Bounds on the spin states of two spin-1/2 ions joined by a ligand at 150°

The cluster has four orbitals and six electrons, with model parameters in eV:
- ions A and B: orbital d₁ at ε = −2; U = 5
- ligand L: orbitals x and y at ε = −6; U = 4, J = 1.2
Each atom has Σ εᵢnᵢ + U Σ nᵢ↑nᵢ↓, plus Kanamori's (U − 5J/2)nᵢnⱼ − 2J Sᵢ·Sⱼ + J(c†ᵢ↑c†ᵢ↓cⱼ↓cⱼ↑ + h.c.) for each pair of its orbitals. The hopping −t Σσ (c†ᵢσ cⱼσ + h.c.) has t = 1.16 for A(d₁)–L(x); t = −1.16 for B(d₁)–L(x); t = 0.31 for A(d₁)–L(y) and B(d₁)–L(y).

E(S) is this finite model's lowest energy with total spin S, measured from −16 eV, the rounded minimum without hopping. Which spin is lowest, and how much of the Hilbert space does a proof need?

Bounds are rounded outwards (lower ones down, upper ones up, after a tiny safety margin that can shift even round values). Differences and percentages come from the printed numbers.

Write n(s) for an atom with n electrons and spin s. The atomic multiplets used below are
- A and B: 0(0) at 0; 1(1/2) at −2; 2(0) at 1
- L: 2(1) at −11.6; 2(0) at −9.2 and −6.8; 3(1/2) at −12; 4(0) at −12

Sort the states of spin S into classes by the multiplet on each atom, merging classes that differ by a symmetry of the bond pattern. If a state's parts have lengths xₖ, then ⟨H⟩ ≥ Σ fₖxₖ² − 2Σ τₖₗxₖxₗ, where fₖ is class k's atomic energy and τₖₗ, for l < k, is the norm of the hopping between two classes. So this comparison matrix's lowest eigenvalue bounds E(S) from below. The matrix has five classes for S = 0 and three classes for S = 1.

class | A L B | f | τ to earlier rows, S = 0 | τ to earlier rows, S = 1 | x² at the bound, S = 0 | true weight
1 | 1(1/2) 4(0) 1(1/2) | 0 | – | – | 0.729 | 0.745
2 | 2(0) 3(1/2) 1(1/2) | 3 | 1.70 to 1 | 1.70 to 1 | 0.240 | 0.229
3 | 2(0) 4(0) 0(0) | 5 | 1.70 to 2 | no such state | 0.019 | 0.015
4 | 2(0) 2(1) 2(0) | 6.4 | no such state | 1.70 to 2 | – | –
5 | 2(0) 2(0) 2(0) | 8.8 | 1.70 to 2 | no such state | 0.007 | 0.007
6 | 2(0) 2(0) 2(0) | 11.2 | 1.70 to 2 | no such state | 0.005 | 0.004

With their entries unrounded, the matrices' lowest eigenvalues are at least −0.975 and −0.839. Next, keep all states below a cut in f. Alone they give an upper bound. Keeping their coupling to the rest, whose own block is replaced by floors from its comparison matrix, gives a lower bound. For S = 0 the cuts keep 1, 7 and 9 of 10 states. The last row is a verified diagonalization, and the others took 0.05 s in all.

method | E(0) | E(1)
classes by charge alone | ≥ −0.979 | ≥ −0.839
classes by multiplet | ≥ −0.975 | ≥ −0.839
cut at 1 eV | [−0.975, 0.001] | [−0.839, 0.001]
cut at 6 eV | [−0.939, −0.835] | [−0.785, −0.765]
cut at 10 eV | [−0.939, −0.895] | [−0.785, −0.784]
all states | [−0.9383, −0.9382] | [−0.7845, −0.7844]

For S = 0 the multiplet bound misses the last row's upper end by 0.0368 eV, or 3.9% of |E(0)|, which measures the gain from hopping. Making the true state's couplings between classes all negative changes nothing, so the slack comes from its parts not attaining the norms and floors. The ground state is a singlet, and the triplet is 153.7 to 153.9 meV higher. Given its upper bound, the rows down to classes by charge alone already exclude the other spin shown.

With every hopping scaled, the bound by multiplet and a numerical eigenvector give these brackets.

factor | E(0) | E(1) | width/|E(0)|
0.25 | [−0.06031, −0.06005] | [−0.05945, −0.05904] | 0.43%
0.5 | [−0.2433, −0.2397] | [−0.2309, −0.2254] | 1.5%
1.5 | [−2.095, −1.996] | [−1.676, −1.515] | 5.0%
2 | [−3.445, −3.276] | [−2.642, −2.337] | 5.2%